Moment hierarchy for the mixed-spin (1/2, 1) Heisenberg model on a 1/2-depleted body-centred cubic lattice, J = (0.8, 1)

Spins 1/2 (A sites) and 1 (B sites) sit on an infinite body-centred cubic lattice with 1/2 of its sites removed. Its 3D cell has four sites (A1, A2, B1, B2), and B2(0,1,0) is B2 shifted by (0,1,0) cells. Each cell's six bonds form two symmetry classes:
class 1, J₁ = 0.8: A1–B1, A1–B2(0,1,0), A2–B1(−1,0,−1), A2–B2 (making chains)
class 2, J₂ = 1: A1–A2, A1–A2(0,0,1) (making chains)
H = Σ J Sᵢ·Sⱼ counts each bond once, with ħ = 1. Bound the ground-state energy per site, e.

Bounds and proved ranges are rounded outwards (lower ends down, upper ends up). Gaps and percentages come from the printed numbers.

Let c₁, c₂ be the means of ⟨S·S⟩ over each class. Then e = 0.8 c₁ + 0.5 c₂. Squares give a first bound. Their four-spin terms cancel by S×S = iS, and an unbonded pair is given its extreme S·S.
Let S be A1's spin, and L₁ the sum over B1, B2(0,1,0) and L₂ the sum over A2, A2(0,0,1). For U = −3.5 S − 0.5 L₁ − 0.3 L₂ + iS×(L₁ + 0.6 L₂) and V = 1.8 + S·(L₁ + 0.6 L₂),
  0 ≤ U†·U + V² = 12.4275 + 12.1 S·L₁ + 7.74 S·L₂ + L₁² + 1.2 L₁·L₂ + 0.36 L₂².
On average S·L₁ = 2c₁, S·L₂ = 2c₂, L₁² ≤ 6, L₁·L₂ ≤ 2 and L₂² ≤ 2, so 24.2 c₁ + 15.48 c₂ ≥ −21.5475.
Multiplying by 0.0323 gives e ≥ −0.69599 + R, with the remainder R = 0.01834 c₁ − 0.000004 c₂. Since c₁ ≥ −1 and c₂ ≤ 1/4, R ≥ −0.01835. So e ≥ −0.7144.

Any state bounds e from above. These repeat a unit along the given cell vectors, perhaps with commuting or disjoint gates on top, so that interval arithmetic can evaluate them on the infinite lattice.
optimized unit | repeated by | e ≤
eight unentangled spins | (1,1,0) (1,−1,0) (0,0,1) | −0.525 + 10⁻⁶
eight spins with 12 commuting gates exp(−iθSᶻSᶻ), one a bond, in local axes | (1,1,0) (1,−1,0) (0,0,1) | −0.6574
two 12-site clusters | (2,−2,1) (1,1,0) (1,−1,−1) | −0.6337
one 12-site and one 4-site cluster joined by one 4-site and three 3-site gates | (1,1,0) (1,−1,2) (1,−1,0) | −0.6650

The matrix ⟨P†Q⟩ over any list of operators is positive semidefinite in every state. A ground state averaged over symmetries keeps its energy, so entries can be equated under translations and 4 point operations, and many vanish or coincide by spin symmetries and time reversal. Optimizing over the remaining entries, or moments, is a semidefinite program, whose dual certificate is verified in interval arithmetic. Lists are centred on A1 and B1, with 1 included, and reach is the sum of an operator's sites' distances from the centre, in bonds. For example, with A1, B1, A2 as sites 0 to 2, the matrix's real part, summed over components, includes
P \ Q | S₀ | S₁ | S₂ | iS₀×S₁ | iS₀×S₂
S₀ | 3/4 | c₁ | c₂ | −c₁ | −c₂
S₁ | c₁ | 2 | ⟨S₁·S₂⟩ | c₁ | 0
S₂ | c₂ | ⟨S₁·S₂⟩ | 3/4 | 0 | c₂
iS₀×S₁ | −c₁ | c₁ | 0 | 1 − (1/2)c₁ | (1/2)⟨S₁·S₂⟩
iS₀×S₂ | −c₂ | 0 | c₂ | (1/2)⟨S₁·S₂⟩ | 3/8 − (1/2)c₂

rung | operators added (how many at each centre) | moments | e ≥ | relative gap to −0.6650 | uncertified c₁, c₂ | seconds
1 | Sᵢ to reach 1 (5+3) | 7 | −1.3548 | 104% | −1.22, −0.75 | <0.1
2 | Sᵢ to reach 4 (59+47) | 221 | −1.3548 | 104% | −1.22, −0.75 | <0.1
3 | Sᵢ·Sⱼ on bonds to reach 3 (12+8) | 250 | −0.8773 | 32% | −0.82, −0.45 | <0.1
4 | Sᵢ×Sⱼ on bonds to reach 5 (28+22) | 498 | −0.7149 | 7.5% | −0.71, −0.29 | 0.2
5 | rank-2 SᵢSⱼ on bonds to reach 3 (12+8) | 498 | −0.7149 | 7.5% | −0.71, −0.29 | 0.2
6 | products of spins two steps apart to reach 2 (42+21) | 870 | −0.6866 | 3.2% | −0.69, −0.26 | 0.5
7 | three-spin products to reach 2 (24+4) | 1248 | −0.6856 | 3.1% | −0.69, −0.26 | 0.8
8 | Sᵢ to reach 5 (101+89); Sᵢ·Sⱼ on bonds to reach 7 (64+48); Sᵢ×Sⱼ on bonds to reach 7 (64+48); rank-2 SᵢSⱼ on bonds to reach 7 (64+48); three-spin products to reach 5 (80+52) | 4371 | −0.6829 | 2.7% | −0.69, −0.26 | 34
Rank 2 is the symmetric traceless part of the tensor product, and pairs two steps apart get all three products. Three-spin products live on connected triples, as Sᵢ(Sⱼ·Sₖ) and Sᵢ·(Sⱼ×Sₖ). The levels of a two-arm star require 2c₁ ≥ −1.5, but rungs 1, 2 and 3 have −2.44, −2.44 and −1.64. Rung 4 has −1.42.

Starting from rung 7's −0.6856, each group of operators is either dropped or extended by one shell, and the extensions' gains were used to choose rung 8:
operators | e ≥ if dropped | next reach (how many) | moments | e ≥ if extended
Sᵢ | −0.6979 | 5 (101+89) | 1878 | −0.6848
Sᵢ·Sⱼ on bonds | −0.6866 | 5 (28+22) | 1435 | −0.6856
Sᵢ×Sⱼ on bonds | −0.6918 | 7 (64+48) | 1960 | −0.6849
rank-2 SᵢSⱼ on bonds | −0.6856 | 5 (28+22) | 1435 | −0.6856
products of spins two steps apart | −0.6933 | 4 (108+81) | 2308 | −0.6848
three-spin products | −0.6866 | 3 (56+28) | 1584 | −0.6845
Dropping Sᵢ costs most, 0.0123 or 60% of that rung's gap. Of the extensions that were run, that of three-spin products gains most, 0.0011 or 5.3% of that rung's gap. Adding Sᵢ·Sⱼ on bonds gained 0.4775 at first, but only 0.001 of that is lost by dropping them now.

Rung 8 raises the −0.7144 worked out above to −0.6829, with a separate certificate that isn't printed. So −0.6829 ≤ e ≤ −0.6650, which is 0.1400 to 0.1579 below the unentangled state's −0.525. Quantum Monte Carlo on 864 sites at temperature 1/20 gives an uncertified −0.6708 ± 0.0001, 68% of the way from the lower bound to the upper. Minimizing and maximizing a mean under rung 7 and e ≤ −0.6650 bounds it too.
symmetry-averaged mean | rung 8, uncertified | best trial state | proved range
c₁ | −0.690 | −0.680 | −0.733 to −0.613
c₂ | −0.261 | −0.242 | −0.349 to −0.158
S·S on A1–B2 (2 steps) | 0.418 | not run | 0.259 to 0.482
S·S on A1–B2(0,0,1) (2 steps) | 0.418 | not run | 0.259 to 0.482
S·S on A1–A1(1,0,0) (3 steps) | −0.163 | not run | −0.270 to −0.023
S·S on A1–B1(0,0,−1) (3 steps) | −0.385 | not run | −0.560 to 0.059
S·S on A1–B1(0,−1,0) (4 steps) | 0.390 | not run | not run

At other values of J₁, rung 7 and a state with commuting gates, its repeating unit and angles chosen afresh for each row, give these bounds, beside the rung's uncertified means:
J₁ | e ≥ | e ≤ | relative gap | c₁ | c₂ | S·S on A1–B2
0.2 | −0.3048 | −0.2914 | 4.6% | −0.51 | −0.40 | 0.42
0.4 | −0.4196 | −0.4037 | 3.9% | −0.62 | −0.34 | 0.44
0.6 | −0.5492 | −0.5277 | 4.1% | −0.67 | −0.30 | 0.43
1 | −0.8257 | −0.7902 | 4.5% | −0.71 | −0.24 | 0.41
1.2 | −0.9678 | −0.9248 | 4.6% | −0.71 | −0.22 | 0.40
1.6 | −1.2555 | −1.1968 | 4.9% | −0.72 | −0.20 | 0.39